Relaxation of a shock in a biased exclusion process with up to 3 particles a site

A particle hops from a site with a to a neighbour with b at rate u(a)v(b) times 2/3 to the right and 1/3 to the left, where u(1…3) = 1, 1, 1 and v(0…2) = 2, 1, 2. Detailed balance makes minus the generator similar to a symmetric H = Σhᵢ on the infinite chain. Bound Δ, the infimum of its positive spectrum over finite changes to the empty chain, the full chain and the kink that is empty on the left and full on the right.

All bounds are rounded outwards (lower ones down, upper ones up). The percentage width comes from the printed bounds, as does the percentage after “more than”, which is rounded up.

By occupations, minus the generator has these nonzero blocks on one bond:
01 10 (and 1 more with this spectrum): [[2,−2], [−4,4]]/3, eigenvalues 0, 2
02 11 20: [[2,−2,0], [−2,3,−1], [0,−4,4]]/3, eigenvalues 0, 1, 2
03 12 21 30: [[2,−2,0,0], [−4,5,−1,0], [0,−2,4,−2], [0,0,−4,4]]/3, characteristic polynomial x(x − 2)(9x² − 27x + 10), eigenvalues 0, (9 − √41)/6, 2, (9 + √41)/6
13 22 31: [[1,−1,0], [−4,6,−2], [0,−2,2]]/3, characteristic polynomial x(3x² − 9x + 4), eigenvalues 0, (9 − √33)/6, (9 + √33)/6
The largest eigenvalue of any block is at most 13/5. The slowest blocks on two bonds are
002 011 020 101 110 200: [[2,−2,0,0,0,0], [−2,5,−1,−2,0,0], [0,−4,6,0,−2,0], [0,−4,0,6,−2,0], [0,0,−2,−4,7,−1], [0,0,0,0,−4,4]]/3, characteristic polynomial x(3x − 2)(x − 2)(3x − 7)(3x² − 15x + 14), eigenvalues 0, 2/3, (15 − √57)/6, 2, 7/3, …
3 particles: eigenvalues 0, 0.362, 0.745, 1.26, 1.60, …
4 particles: eigenvalues 0, 0.363, 0.708, 1.32, 1.35, …
5 particles: eigenvalues 0, 0.379, 0.813, 1.02, 1.35, …
6 particles: eigenvalues 0, 0.314, 0.638, 1.18, 1.32, …
133 223 232 313 322 331: [[1,−1,0,0,0,0], [−4,8,−2,−2,0,0], [0,−4,6,0,−2,0], [0,−2,0,3,−1,0], [0,0,−4,−4,10,−2], [0,0,0,0,−2,2]]/3, characteristic polynomial x(9x² − 45x + 28)(9x³ − 45x² + 58x − 16), eigenvalues 0, 0.379, (15 − √113)/6, 1.51, 3.11, …

Upper bounds. A lone particle or hole has the band w(1 − (2√2/3)cos k), with w = 2, so Δ ≤ 0.1144. A kink's sector has exactly one zero mode, so by min–max the second level of any truncation is at least Δ. The configurations …0033…, …001233…, …0010233…, …002133…, …0013233… give [[2,−2,0,0,0], [−4,9,−2,−1,−2], [0,−4,10,0,0], [0,−2,0,7,0], [0,−4,0,0,9]]/3, whose lowest level is about 0.234 and whose second is at most 1.87. A droplet, a few particles in the empty chain or holes in the full one, has no zero mode, so its first level counts. It is taken up to translation, at k = 0. Keeping more and more configurations:
sector of | configurations kept | Δ ≤ | seconds, including any abandoned larger truncations
…0033… | 5, 22, 198 | 1.87, 0.736, 0.349 | 0.9
…00133… | 7, 27, 232 | 1.41, 0.779, 0.387 | 0.6
…00233… | 7, 27, 232 | 1.39, 0.782, 0.410 | 0.7
…00200… | 3, 5, 9, 15, 31 | 0.638, 0.365, 0.259, 0.232, 0.224 | 0.05
…00300… | 6, 15, 45, 120, 496 | 0.781, 0.517, 0.369, 0.328, 0.318 | 1
…003100… | 10, 31, 122, 441 | 1.16, 0.674, 0.482, 0.417 | 1
…33133… | 3, 5, 9, 15, 31 | 0.340, 0.240, 0.198, 0.189, 0.188 | 0.04
…33033… | 6, 15, 45, 120, 496 | 0.576, 0.370, 0.284, 0.264, 0.261 | 0.9
…330233… | 10, 31, 122, 441 | 0.854, 0.511, 0.369, 0.330 | 1

Lower bounds. Let εₘ be the least nonzero level of m consecutive terms with open ends. Terms more than 1 apart commute, so their products are ≥ 0, and ‖h‖ ≤ 13/5. Squaring the block and adding its translates, as Knabe did, then gives Δ ≥ (mεₘ − 13/5)/(m − 1), which no length below makes positive. More flexibly, a semidefinite program makes Σᵢⱼhᵢhⱼ/(m − |i − j|) − γΣhᵢ/m + Y⊗1 − 1⊗Y ≥ 0 on the block, where Y acts on the excited states of m − 1 terms, within each class of strings that they connect. Over all translates Y cancels and only distant products are missing, so H² ≥ γH and Δ ≥ γ.
m | largest matrix | εₘ ≥ | particles in it | unknowns in Y | γ | seconds
2 | 12 | 0.3136 | 6 | 14 | 0.0241 | 0.06
3 | 44 | 0.2556 | 9 | 258 | 0.0968 | 0.3
4 | 155 | 0.2175 | 9 | 3918 | 0.1069 | 19
5 | 580 | 0.1936 | 12 | – | not run | 1

What mattered at m = 3. Each version of that inequality is limited by a worst block state (uncertified), whose products at distance 0, 1, … add up to about the best γ, in units of its energy. With Y = 0 it has 16, 45, 39% of its energy on successive terms, whereas Y forces equal shares.
version | % of its energy in the leading parts of h, by particles n on the bond | products by distance | γ
Y = 0 | n = 1: 38, n = 3: 33, n = 2: 29 | 1.331, −1.516, 0.005 | none
no products beyond distance 1 | n = 3: 34, n = 1: 29, n = 5: 17, n = 2: 11, the rest: 9 | 1.4245, −1.3569 | 0.0676
full | n = 1: 36, n = 3: 23, n = 5: 20, n = 2: 11, the rest: 10 | 1.5283, −1.4424, 0.0109 | 0.0968

So 0.1069 ≤ Δ ≤ 0.1144, a width of 6.6% of the upper bound. No kink or droplet has a positive level more than 6.6% below the lower of the lone particle's and hole's bands.